Moment bounds for a linear bridge between formally t₂g² and t₂g⁴ ions

The cluster has eight orbitals and 10 electrons, with model parameters in eV:
- ion A: orbitals xz, yz and xy at ε = 0.6, with xy raised by 0.5; U = 4, J = 0.6
- ligand L: orbitals x and y at ε = −8; U = 4, J = 0.8
- ion B: orbitals xz, yz and xy at ε = −6.8, with xy raised by 0.5; U = 4, J = 0.6
Each atom has Σ εᵢnᵢ + U Σ nᵢ↑nᵢ↓, plus Kanamori's (U − 5J/2)nᵢnⱼ − 2J Sᵢ·Sⱼ + J(c†ᵢ↑c†ᵢ↓cⱼ↓cⱼ↑ + h.c.) for each pair of its orbitals. The hopping −t Σσ (c†ᵢσ cⱼσ + h.c.) has t = 0.4 for A(xz)–L(x), A(yz)–L(y), B(xz)–L(x) and B(yz)–L(y).

E(S) is this finite model's lowest energy with total spin S, measured from −23.1 eV, the rounded minimum without hopping. Do high-degree operators on single atoms or bilinears between atoms give the better lower bound?

Bounds are rounded outwards (lower ones down, upper ones up). Gaps and percentages come from the printed numbers, and those marked ≤ are rounded up.

Writing n(s) for n electrons with spin s, the interacting atoms have these lowest energies at and near their fillings:
- A: 1(1/2) at 0.6; 2(0) at 4.6; 2(1) at 3.4; 3(1/2) at 10.519; 3(3/2) at 8.9
- L: 2(0) at −12.8; 2(1) at −14.4; 3(1/2) at −16; 4(0) at −16
- B: 3(1/2) at −11.681; 3(3/2) at −13.3; 4(0) at −9.566; 4(1) at −10.5; 5(1/2) at −5.5

Without hopping, a lowest state has 2(1) on A, 4(0) on L and 4(1) on B, at 3.4 − 16 − 10.5. With it, numerical eigenvectors give E(0) ≤ −0.07599, E(1) ≤ −0.07566, E(2) ≤ −0.07499 and E(3) ≤ 2.5584. For certified lower bounds we minimize ⟨H⟩ over symmetric moments that make ⟨X†Y⟩ positive semidefinite for X and Y in one list for the whole cluster, in a state annihilated by Σnᵢ − 10, by the total Sᶻ − S and S⁺, and by operators that lead to an impossible sector. The list always has 1, c, c† and the bilinears within each atom.

One route adds the bilinears between atoms, which gives the D, Q and G conditions. The other makes each interacting atom's density matrix positive, and adds the spin-½ parts of its cubic operators c†cc and quintic ones c†c†ccc, with adjoints, in which just one orbital, a hopping one, appears an odd number of times. For example, with A's orbitals numbered in order, the commutator of c₁↑ with that atom's energy is 0.6c₁↑ + 4n₁↓c₁↑ + 2.2n₂↑c₁↑ + 2.8n₂↓c₁↑ − 0.6S⁻₂c₁↓ + 0.6c†₁↓c₂↓c₂↑ + 2.2n₃↑c₁↑ + 2.8n₃↓c₁↑ − 0.6S⁻₃c₁↓ + 0.6c†₁↓c₃↓c₃↑. Spin dressing adds Sᶻc↑ + S⁻c↓, with an ion's spin and another atom's hopping electron.

constraints | moments for each S | seconds | E(0) ≥ | E(1) ≥ | E(2) ≥ | gap/|E(0)|
atomic density matrices | 119, 235, 235 | 0.8 | −0.184 | −0.1696 | −0.0826 | 142%
those + cubic | 260, 517, 517 | 2.1 | −0.0899 | −0.0857 | −0.07510 | 18%
those + cubic + quintic | 1331, 2659, 2659 | 60 | −0.0882 | −0.0851 | −0.07510 | 16%
DQG | 157, 366, 366 | 0.9 | −0.07699 | −0.07575 | −0.07500 | 1.3%
DQG + atomic density matrices | 197, 445, 445 | 2.4 | −0.07641 | −0.07573 | −0.07500 | 0.55%
both routes | 1373, 2797, 2797 | 62 | −0.07625 | −0.07571 | −0.07500 | 0.34%
both + spin dressing | 1555, 3209, 3209 | 92 | −0.07611 | −0.07570 | −0.07500 | 0.16%

For the singlet, which hopping takes down to −0.0760 eV, the atomic route leaves 12 times the gap that DQG does. The trial states put the triplet 0.33 meV above the singlet, and the table proves at least 0.29 meV. These are some uncertified optimal moments for S = 0, each rounded on its own, where a hop is Σσ (c†c + h.c.).

mean of | first row | with cubic | DQG | last row | trial state, symmetrized
electrons in A(xz) | 1.000 | 1.001 | 1.002 | 1.003 | 1.003
electrons in A(xy) | 0.000 | 0.001 | 0.00008 | 0.0001 | 0.00006
electrons in L(x) | 1.982 | 1.992 | 1.994 | 1.994 | 1.994
electrons in B(xz) | 1.518 | 1.507 | 1.504 | 1.503 | 1.503
electrons in B(xy) | 1.000 | 1.000 | 1.001 | 1.000 | 1.000
spin squared on A | 2.000 | 1.995 | 1.989 | 1.992 | 1.992
spin squared on B | 1.955 | 1.983 | 1.988 | 1.991 | 1.991
hop A(xz)–L(x) | 0.267 | 0.145 | 0.113 | 0.110 | 0.110
hop L(x)–B(xz) | 0.185 | 0.083 | 0.083 | 0.081 | 0.081
spin product of A and B | −1.964 | −1.983 | −1.984 | −1.987 | −1.987

Scaling every hopping changes the comparison as follows, leaving out rows with a trial energy above −0.005 eV.

S | factor | E(S) ≤ | with cubic | gap | DQG | gap
0 | 0.5 | −0.018905 | −0.0222 | 17% | −0.018974 | 0.36%
0 | 2 | −0.3096 | −0.3825 | 24% | −0.3236 | 4.5%
0 | 4 | −1.5936 | −1.950 | 22% | −1.733 | 8.7%
1 | 0.5 | −0.018884 | −0.0211 | 12% | −0.018895 | ≤0.06%
1 | 2 | −0.3047 | −0.3678 | 21% | −0.3058 | 0.36%
1 | 4 | −1.5103 | −1.876 | 24% | −1.5649 | 3.6%
2 | 0.5 | −0.018841 | −0.018849 | ≤0.05% | −0.018843 | ≤0.02%
2 | 2 | −0.29435 | −0.2963 | 0.66% | −0.29444 | 0.031%
2 | 4 | −1.1965 | −1.317 | 10% | −1.1983 | 0.15%